Two-dimensional H₂⁺ at a bond length of 5, odd in x: finding a lower bound with a short, complete proof

An electron moves in the xz plane around two fixed nuclei on the z axis: A, of charge 1, at z = −2.5, and B, of charge 1, at z = 2.5. Its distances are a from A and b from B. E is the lowest level that is odd in x. In atomic units, without the constant Coulomb energy between A and B,
  H = −∇²/2 + V, with V = −1/a − 1/b.
A large variational calculation gives E ≈ −0.448349 (computed), and the continuum for this symmetry starts at 0. The task is to prove a lower bound without a basis set.

Use the elliptic coordinates λ = (a + b)/5 and μ = (a − b)/5, and let p = λ² − μ², so that λ ≥ 1, −1 ≤ μ ≤ 1 and V = −4λ/(5p). The lowest state is unique and has no nodes beyond those that its symmetry forces, so it is χ times a function of λ and μ that is even in μ, where χ = x. As ∇²χ = 0, ∇²(χf) = χΔf, where Δf = ∇²f + 2∇χ·∇f/χ. Then
  |∇λ|² = 4(λ² − 1)/(25p), |∇μ|² = 4(1 − μ²)/(25p), ∇λ·∇μ = 0, Δλ = 12λ/(25p), Δμ = −12μ/(25p).

The local energy of φ = χ exp(−S) is
  W = Hφ/φ = V + ΔS/2 − |∇S|²/2.
For any state ψ of this form, integration by parts gives ⟨ψ|H − W|ψ⟩ = ∫|∇ψ − ψ∇φ/φ|²/2 ≥ 0, so E ≥ inf W (Barta's inequality). Here S must be finite inside the region. It may have cusps, but no kink across a line, which would add a delta function to W. To be checked by hand, the proof must be short, so allow at most 15 terms in the numerator of W minus a constant, as one fraction in λ and μ. Limits are for ε → 0⁺. Proved bounds are rounded outwards.

A beam search adds simple terms to S one at a time, within that limit, with constants sized from the variational calculation. At each step it keeps up to three forms of S, judged by their gap to the computed E and the length of the numerator, and in all it tries about 80. The steps below retrace the winning form, and show in hindsight that all but the last fall short of the final bound. Each new term is compared with others that are picked afterwards, from those that do clearly worse, or from the best few of those that are too long for the search.

Start with S = αλ, for which
  W = −2α²(λ² − 1)/(25p) + 2(3α − 10)λ/(25p).
A search over simple configurations finds a few that bound inf W from above.
  At λ = 1 + ε, μ = 1 (at B), εW tends to C₁ = 3α/25 − 2/5, which must not be negative.
  At λ = 1.5, μ = 1 (on the axis, 1.3 from B), W is W₁ = −2α²/25 + 36α/125 − 24/25.
So inf W ≤ W₁ + 2C₁ = −2α²/25 + 66α/125 − 44/25 = −1111/1250 − (10α − 33)²/1250. Whatever the coefficients, that is at most −0.88.

Some candidates for a term βf, with all the coefficients optimized (computed):
  f | terms in the numerator | best β | inf W
  ln(2 + λ² − μ²) | 16 | 2.3 | −0.54
  μ² | 5 | −0.76 | −0.46
  1/(3 + μ) + 1/(3 − μ) | 16 | −9.3 | −0.47
  λμ² | 8 | −0.95 | −0.55
  μ⁴ | 7 | −0.47 | −0.53
The winning form has f = μ², for which Δf = 8(1 − 4μ²)/(25p), so that S = αλ + βμ² and
  W = 4β(1 − μ²)/(25p) − 2α²(λ² − 1)/(25p) + 2(3α − 10)λ/(25p) − 12βμ²/(25p) − 8β²μ²(1 − μ²)/(25p).
A search over simple configurations finds a few that bound inf W from above.
  At λ = 1.25, μ = 0.5 (1.9 from B), W is W₁ = −6α²/175 − 8β²/175 + 8α/35 − 16/21.
  At λ = 1.5, μ = 0.75 (1.9 from B), W is W₂ = −8α²/135 − 7β²/150 + 16α/75 − 16β/135 − 32/45.
So inf W ≤ W₁/3 + 2W₂/3 = −722α²/14175 − 73β²/1575 + 344α/1575 − 32β/405 − 688/945, which is concave. Whatever the coefficients, that is at most −0.46.

Some candidates for a term γf, with all the coefficients optimized (computed):
  f | terms in the numerator | best γ | inf W
  λ/(2 + λ) | 17 | −1.2 | −0.4584
  1/λ² | 9 | 0.049 | −0.4609
  μ⁴ | 7 | 0.091 | −0.4562
  ln(2 − μ²) | 11 | −0.31 | −0.4589
  λμ² | 9 | no gain (meaning under about 1% of what is left to gain)
  λ² | 7 | no gain
  μ²/λ | 12 | 0.16 | −0.4620
The winning form has f = μ⁴, for which Δf = 48(μ² − 2μ⁴)/(25p), so that S = αλ + βμ² + γμ⁴ and
  W = 4β(1 − μ²)/(25p) − 2α²(λ² − 1)/(25p) + 2(3α − 10)λ/(25p) + 24γμ²(1 − μ²)/(25p) − 12βμ²/(25p) − 24γμ⁴/(25p) − 2(1 − μ²)(2βμ + 4γμ³)²/(25p).
A search over simple configurations finds a few that bound inf W from above.
  At λ = 1.25, μ = 1 (on the axis, 0.63 from B), W is W₁ = −2α²/25 + 8α/15 − 64β/75 − 128γ/75 − 16/9.
  At λ = 1.5, μ = 0.5 (2.5 from B), W is W₂ = −α²/20 − 3β²/100 − 3βγ/100 − 3γ²/400 + 9α/50 + 3γ/50 − 3/5.
  At λ = 1, μ = 0.5 (between A and B, 1.3 from B), W is W₃ = −2β²/25 − 2βγ/25 − γ²/50 + 8α/25 + 4γ/25 − 16/15.
So inf W ≤ 13W₁/268 + 302W₂/335 + W₃/20 = −82α²/1675 − 52β²/1675 − 52βγ/1675 − 13γ²/1675 + 5129α/25125 − 208β/5025 − 104γ/5025 − 10258/15075, which is concave. Whatever the coefficients, that is at most −0.4538.

Some candidates for a term δf, with all the coefficients optimized (computed):
  f | terms in the numerator | best δ | inf W
  ln(0.5 + μ²) | 13 | −0.058 | −0.4548
  ln(λ) | 9 | −0.22 | −0.4509
  λμ² | 12 | no gain
  ln(5 + λ²) | 19 | 0.84 | −0.4512
  ln(1 + λ) | 12 | −0.66 | −0.4505
The winning form has f = ln(1 + λ), for which Δf = (12λ/(1 + λ) − 4(λ² − 1)/(1 + λ)²)/(25p), so that S = αλ + βμ² + γμ⁴ + δ ln(1 + λ).
The optimum has α ≈ 2.37, β ≈ −0.827, γ ≈ 0.0890 and δ ≈ −0.664. To leave room to round the coefficients, aim for E ≥ −0.4508.

Round the coefficients to fractions one at a time, optimizing the rest again. Repeat with larger denominators, and keep the shortest proof found. With S = 2.3725λ − 0.825μ² + 0.0875μ⁴ − 0.6625 ln(1 + λ),
  p(V + 0.4508) = 0.4508λ² − 0.8λ − 0.4508μ²
  pΔS/2 = 0.5694λ − 0.159λ/(1 + λ) + 0.053(λ² − 1)/(1 + λ)² − 0.132 + 0.612μ² − 0.168μ⁴
  p|∇S|²/2 = 0.08(2.3725 − 0.6625/(1 + λ))²(λ² − 1) + 0.08(1 − μ²)(0.35μ³ − 1.65μ)²
The variables separate, as p(W + 0.4508) = F + G with
  F = −0.2306λ + 0.4508λ² − 0.159λ/(1 + λ) + 0.053(λ² − 1)/(1 + λ)² − 0.08(2.3725 − 0.6625/(1 + λ))²(λ² − 1)
  G = −0.132 − 0.0566μ² + 0.1422μ⁴ − 0.1022μ⁶ + 0.0098μ⁸
Numerically, F is lowest near λ = 1.35, at 0.13924, and G near μ = 0.53, at −0.13888. As p > 0, it is enough to prove F ≥ 0.139 and G ≥ −0.139.
Clearing the denominators of F,
  N = 2000000(1 + λ)(F − 0.139) = 83856 − 120824λ + 42769λ² + 999λ³
Put λ = 1 + v, with v ≥ 0. Then
  N = 6800 − 32289v + 45766v² + 999v³
Rounding each coefficient down gives N ≥ 10Q, where
  Q = 680 − 3300v + 4500v² + 99v³
    Its terms come closest to cancelling near v = 0.39, so try simple squares, including some that are small there, and choose among them by linear programming:
    = 165(2 − 5v)² + 20 + 375v² + 99v³
Clearing the denominators of G,
  M = 5000(0.139 + G) = 35 − 283μ² + 711μ⁴ − 511μ⁶ + 49μ⁸
Using the symmetry, take 0 ≤ μ ≤ 1. Then
  M = 15(1 − μ²)(2 − 7μ²)²/2 + 6(2 − 9μ² + 7μ⁴)²/5 + 5μ⁴(1 + 4μ²)(1 − μ²)/2 + 1/5 + μ²/5 + μ⁴/5 + μ⁶/5 + μ⁸/5
In the final forms, every term is a product of squares and of factors that are nonnegative in the allowed ranges, so W ≥ −0.4508 everywhere, and E ≥ −0.4508.